Ground-state bootstrap of an anharmonic well in a magnetic field

A spinless particle of unit mass and charge moves in ℝ³, with ħ = 1, in a uniform field B = 4 along z. H = ½(p − A)² + V, with A = ½B(−y, x, 0) and
  V = −3(x² + y² + z²) + (x² + y² + z²)² + (x²y² + x²z² + y²z²) + x.
Bound the ground energy E₀ on both sides.

Bounds, including those on V and trial energies, are rounded outwards (lower ones down, upper ones up). Widths, growth factors and percentages come from the printed numbers, and keep two significant digits.

Expanded,
  H = 0.5p_x² + 0.5p_y² + 0.5p_z² − 2xp_y + 2yp_x + x⁴ + 3x²y² + 3x²z² + y⁴ + 3y²z² + z⁴ − x² − y² − 3z² + x.
Means are averaged over the symmetries z → −z; y → −y with complex conjugation. The equations of motion are
  i[H, x] = p_x + 2y
  i[H, y] = p_y − 2x
  i[H, z] = p_z
  i[H, p_x] = 2p_y − 4x³ − 6xy² − 6xz² + 2x − 1
  i[H, p_y] = −2p_x − 6x²y − 4y³ − 6yz² + 2y
  i[H, p_z] = −6x²z − 6y²z − 4z³ + 6z
and stationarity gives
  O = y: ⟨p_y⟩ − 2⟨x⟩ = 0
  O = p_x: 2⟨p_y⟩ − 4⟨x³⟩ − 6⟨xy²⟩ − 6⟨xz²⟩ + 2⟨x⟩ − 1 = 0
  O = xy: ⟨xp_y⟩ + ⟨yp_x⟩ − 2⟨x²⟩ + 2⟨y²⟩ = 0
  O = xp_x: ⟨p_x²⟩ + 2⟨xp_y⟩ + 2⟨yp_x⟩ − 4⟨x⁴⟩ − 6⟨x²y²⟩ − 6⟨x²z²⟩ + 2⟨x²⟩ − ⟨x⟩ = 0
  O = yp_y: ⟨p_y²⟩ − 2⟨xp_y⟩ − 2⟨yp_x⟩ − 6⟨x²y²⟩ − 4⟨y⁴⟩ − 6⟨y²z²⟩ + 2⟨y²⟩ = 0
No operator lowers the ground energy, so ⟨O†[H, O]⟩ ≥ 0:
  O = x − iy: −⟨xp_y⟩ + ⟨yp_x⟩ + 2⟨x²⟩ + 2⟨y²⟩ + 1 ≥ 0
  O = p_x + ip_y: −2⟨p_x²⟩ − 2⟨p_y²⟩ + 4⟨x³p_y⟩ − 6⟨x²yp_x⟩ + 6⟨xy²p_y⟩ + 6⟨xz²p_y⟩ − 4⟨y³p_x⟩ − 6⟨yz²p_x⟩ − 2⟨xp_y⟩ + 2⟨yp_x⟩ + ⟨p_y⟩ + 9⟨x²⟩ + 9⟨y²⟩ + 6⟨z²⟩ − 2 ≥ 0
  O = p_x − ip_y: 2⟨p_x²⟩ + 2⟨p_y²⟩ − 4⟨x³p_y⟩ + 6⟨x²yp_x⟩ − 6⟨xy²p_y⟩ − 6⟨xz²p_y⟩ + 4⟨y³p_x⟩ + 6⟨yz²p_x⟩ + 2⟨xp_y⟩ − 2⟨yp_x⟩ − ⟨p_y⟩ + 9⟨x²⟩ + 9⟨y²⟩ + 6⟨z²⟩ − 2 ≥ 0
  O = p_x − ix: −⟨p_x²⟩ + 2⟨xp_y⟩ − 2⟨yp_x⟩ − 4⟨x⁴⟩ − 6⟨x²y²⟩ − 6⟨x²z²⟩ + 8⟨x²⟩ + 3⟨y²⟩ + 3⟨z²⟩ − ⟨x⟩ − 0.5 ≥ 0
  O = p_z − iz: −⟨p_z²⟩ − 6⟨x²z²⟩ − 6⟨y²z²⟩ − 4⟨z⁴⟩ + 3⟨x²⟩ + 3⟨y²⟩ + 12⟨z²⟩ − 2.5 ≥ 0
Products of x and p are Weyl-ordered.

The lowest Landau level and V ≥ −3.514, which a sum of squares proves, give E₀ ≥ −1.514.

By themselves, squares O†O with O above weight 2 add nothing, since their leading terms can't cancel. They count in the rows that impose both ⟨O†O⟩ ≥ 0 and ⟨O†[H, O]⟩ ≥ 0. The weights are 1 for x, y and z and 2 for each momentum. The table has the least and greatest ⟨H⟩ that the constraints allow, for all O up to a weight, from exactly checked semidefinite duals. The width between them is relative to E₀ − min V ≈ 4.05.

constraints | free moments | lower | upper | width | seconds
squares only | 24 | −0.24 | none | — | 0.04
both, weight 2 | 23 | −0.24 | 1.72 | 0.48 | 0.08
both, weight 3 | 63 | 0.511 | 0.93 | 0.10 | 0.4
both, weight 4 | 131 | 0.53642 | 0.5418 | 0.0013 | 5
both, weight 5 | 261 | 0.53668582 | 0.536714 | 7.0×10⁻⁶ | 59

A trial state with 24 oscillator states a mode gives E₀ ≤ 0.53668678. With constraints left out at weight 4, each bound's distance from the opposite end of the best interval, [0.53668582, 0.53668678], grows by the factor in brackets:

restriction | lower | upper
momenta appear in no product | 0.38 (×590) | 1.60 (×210)
no product of two momenta | 0.5354 (×4.8) | 0.563 (×5.1)
no O above weight 2 mixes variables | 0.32 (×810) | 1.54 (×200)
⟨O†[H, O]⟩ ≥ 0 only to weight 3, stationarity kept | 0.514 (×85) | 0.92 (×75)
⟨O†O⟩ only to weight 3 | 0.5289 (×29) | 0.72 (×36)

With ⟨H⟩ at most the trial state's energy, the constraints bound other means, beside uncertified values.

mean of | certified at weight 4 | an optimum with squares only
L = xp_y − yp_x | [1.2661, 1.2712] | 0.15
x² + y² | [1.0045, 1.0069] | 0.55
x | [−0.7772, −0.7754] | −0.23
x² − y² | [0.5278, 0.5318] | −0.046
(x² + y²)² | [1.4705, 1.4748] | 0.84

The trial states (x + iy)ᵐ exp(−(x² + y²)/4v − z²/1.2) have energies
  m = 0: 0.25/v − 16/75 − 0.2v + 9v² ≤ 1.299 at v = 0.24
  m = 1: 0.5/v − 166/75 − 0.4v + 27v² ≤ 1.275 at v = 0.21
  m = 2: 0.75/v − 316/75 − 0.6v + 54v² ≤ 1.570 at v = 0.19
At B = 0, weight 4 and a trial state put the ground energy in [−0.40749, −0.40672], so the diamagnetic shift is in [0.943405, 0.944177]. Keeping the zero-field state adds B²⟨x² + y²⟩/8 ≈ 1.922, which is 100% above the shift's upper bound. In other fields, at weight 4:

B | E₀ | ⟨xp_y − yp_x⟩
2 | [−0.117, −0.103] | [0.422, 0.443]
6 | [1.3311, 1.3344] | [2.3657, 2.3739]
8 | [2.1942, 2.1965] | [3.5853, 3.5919]